Thermal correlation of the spin-½ Ising ferromagnet in a tilted field on the two-leg ladder at T = 5

The infinite two-leg ladder has sites A and B in each cell (x). The bonds are A–A(1), A–B, B–B(1) and their translates, where a bare letter means cell 0. Each site has Pauli matrices X, Y, Z, and H is the sum of −ZᵢZⱼ over bonds and −Xᵢ − Zᵢ over sites. Bound ⟨Z₁Z₂⟩, where spin 1 is on A and spin 2 is on A(1), in any equilibrium state at temperature T = 5 that has all of H's symmetries.

Bounds are rounded outwards (lower ones down, upper ones up), unless marked "about". Gaps come from the printed numbers.

In equilibrium no local operator a can lower the free energy, which gives the energy–entropy balance ⟨a†[H,a]⟩/T ≥ ⟨a†a⟩ ln(⟨a†a⟩/⟨aa†⟩). The right side is convex, and so at least its tangent (1 + t)⟨a†a⟩ − c⟨aa†⟩ whenever c ≥ eᵗ.

Number the nearby sites 3 = A(−1), 4 = B, 5 = A(2), 6 = B(1). Then [H, X₁] = −2iY₁Z₂ − 2iY₁Z₃ − 2iY₁Z₄ − 2iY₁ and [H, Z₁] = 2iY₁, and so on. Symmetry, with complex conjugation, reduces the averages needed below to m₁ = ⟨Z₁Z₂⟩, m₂ = ⟨Z₁⟩, m₃ = ⟨X₁⟩, m₄ = ⟨Z₁Z₄⟩, m₅ = ⟨Z₁Z₂Z₃⟩, m₆ = ⟨Z₁Z₂Z₄⟩, m₇ = ⟨Z₂Z₃⟩, m₈ = ⟨Z₂Z₄⟩, m₉ = ⟨X₁Z₂⟩, m₁₀ = ⟨Y₁Y₂⟩, m₁₁ = ⟨X₁Z₂Z₃⟩ and m₁₂ = ⟨X₁Z₂Z₄⟩. Each inequality is scaled to whole numbers.

For a lower bound:
a = X₂ + iY₂ + Z₁X₂ + iZ₁Y₂ has ⟨a†a⟩ = 4 − 4m₁, ⟨aa†⟩ = 4 + 4m₁ + 8m₂ and ⟨a†[H,a]⟩ = −16 + 24m₁ − 16m₂ + 8m₃ + 8m₄ + 8m₅ + 8m₆ − 8m₇ − 8m₈, and with t = −1/8, c = 23/26 gives −411 + 1539m₁ + 504m₂ + 208m₃ + 208m₄ + 208m₅ + 208m₆ − 208m₇ − 208m₈ ≥ 0.
a = −iY₂ − Z₂ − Z₁X₂ has ⟨a†a⟩ = 3 − 2m₁ + 2m₃, ⟨aa†⟩ = 3 + 2m₁ − 2m₃ and ⟨a†[H,a]⟩ = 6m₁ + 4m₃ + 4m₄ − 4m₇ − 4m₈ − 2m₉ − 2m₁₀ − 2m₁₁ − 2m₁₂, and with t = 1/2, c = 5/3 gives 15 + 226m₁ − 166m₃ + 24m₄ − 24m₇ − 24m₈ − 12m₉ − 12m₁₀ − 12m₁₁ − 12m₁₂ ≥ 0.
a = X₂ − iY₂ − Z₁X₂ + iZ₁Y₂ has ⟨a†a⟩ = 4 − 4m₁, ⟨aa†⟩ = 4 + 4m₁ − 8m₂ and ⟨a†[H,a]⟩ = 8m₁ + 16m₂ + 8m₃ + 8m₄ − 8m₅ − 8m₆ − 8m₇ − 8m₈, and with t = 1, c = 11/4 gives 15 + 103m₁ − 94m₂ + 8m₃ + 8m₄ − 8m₅ − 8m₆ − 8m₇ − 8m₈ ≥ 0.
a = X₁X₂ + iX₁Y₂ + iY₁X₂ − Y₁Y₂ has ⟨a†a⟩ = 4 + 4m₁ − 8m₂, ⟨aa†⟩ = 4 + 4m₁ + 8m₂ and ⟨a†[H,a]⟩ = −16 + 8m₃ + 16m₄ − 16m₅ − 16m₆ + 16m₇ + 16m₈ − 8m₉, and with t = −1, c = 3/8 gives −17 + 15m₁ + 30m₂ + 16m₃ + 32m₄ − 32m₅ − 32m₆ + 32m₇ + 32m₈ − 16m₉ ≥ 0.
The positive operator (1 + Z₂Z₄)(1 − Z₁Z₄) gives 1 − m₁ − m₄ + m₈ ≥ 0.
Added with weights 1, 2, 7, 5, 151, these make −210 + 2636m₁ − 4m₂ + 12m₃ + 321m₄ − 8m₅ − 8m₆ − 152m₇ − m₈ − 104m₉ − 24m₁₀ − 24m₁₁ − 24m₁₂ ≥ 0. As no m exceeds 1 in size, m₁ ≥ −118/659, about −0.179.

For an upper bound:
a = X₂ + iY₂ − Z₁X₂ − iZ₁Y₂ has ⟨a†a⟩ = 4 + 4m₁ − 8m₂, ⟨aa†⟩ = 4 − 4m₁ and ⟨a†[H,a]⟩ = 8m₁ − 16m₂ + 8m₃ + 8m₄ − 8m₅ − 8m₆ + 8m₇ + 8m₈ − 8m₉, and with t = 1, c = 11/4 gives 15 − 87m₁ + 64m₂ + 8m₃ + 8m₄ − 8m₅ − 8m₆ + 8m₇ + 8m₈ − 8m₉ ≥ 0.
a = −iY₂ − Z₂ + Z₁X₂ has ⟨a†a⟩ = 3 + 2m₁ + 2m₃, ⟨aa†⟩ = 3 − 2m₁ − 2m₃ and ⟨a†[H,a]⟩ = 8 + 10m₁ + 8m₂ + 8m₃ + 4m₄ + 4m₇ + 4m₈ + 2m₉ + 2m₁₀ + 2m₁₁ + 2m₁₂, and with t = 3/2, c = 9/2 gives 19 − 30m₁ + 4m₂ − 31m₃ + 2m₄ + 2m₇ + 2m₈ + m₉ + m₁₀ + m₁₁ + m₁₂ ≥ 0.
a = X₂ − iY₂ + Z₁X₂ − iZ₁Y₂ has ⟨a†a⟩ = 4 + 4m₁ + 8m₂, ⟨aa†⟩ = 4 − 4m₁ and ⟨a†[H,a]⟩ = 16 + 24m₁ + 48m₂ + 8m₃ + 8m₄ + 8m₅ + 8m₆ + 8m₇ + 8m₈ + 8m₉, and with t = 2, c = 15/2 gives 53 − 93m₁ − 36m₂ + 4m₃ + 4m₄ + 4m₅ + 4m₆ + 4m₇ + 4m₈ + 4m₉ ≥ 0.
The positive operator (1 − Z₂Z₄)(1 − Z₁Z₄) gives 1 + m₁ − m₄ − m₈ ≥ 0.
Added with weights 6, 3, 11, 94, these make 824 − 1541m₁ − m₃ + 4m₄ − 4m₅ − 4m₆ + 98m₇ + 4m₈ − m₉ + 3m₁₀ + 3m₁₁ + 3m₁₂ ≥ 0. As no m exceeds 1 in size, m₁ ≤ 949/1541, about 0.616.

Imposing this for every a on k connected sites, at 12 equally spaced t up to ±1.1, with stationarity and positive density matrices on k + 1 sites, is a semidefinite program. Gaps are relative to a 14-site cluster's uncertified 0.29.
k | shapes of k sites | unknown averages | m₁ ≥ | m₁ ≤ | gap | time
1 | 1 | 10 | −0.266 | 0.996 | 435% | 0.08 s
2 | 2 | 42 | 0.161 | 0.478 | 109% | 0.3 s
3 | 2 | 238 | 0.220 | 0.381 | 56% | 7 s

At k = 3, the range is [−0.893, 0.939] without the balance inequalities, [0.217, 0.939] with only the negative t, [0.129, 0.386] with only the positive t, and [0.215, 0.442] with four t up to ±0.9. Leaving out stationarity gives [0.210, 0.392]. At other temperatures, with the t spaced to suit, it is [0.049, 0.058] at T = 20, [0.098, 0.137] at T = 10, [0.573, 0.908] at T = 5/2 and [0.812, 0.936] at T = 5/4.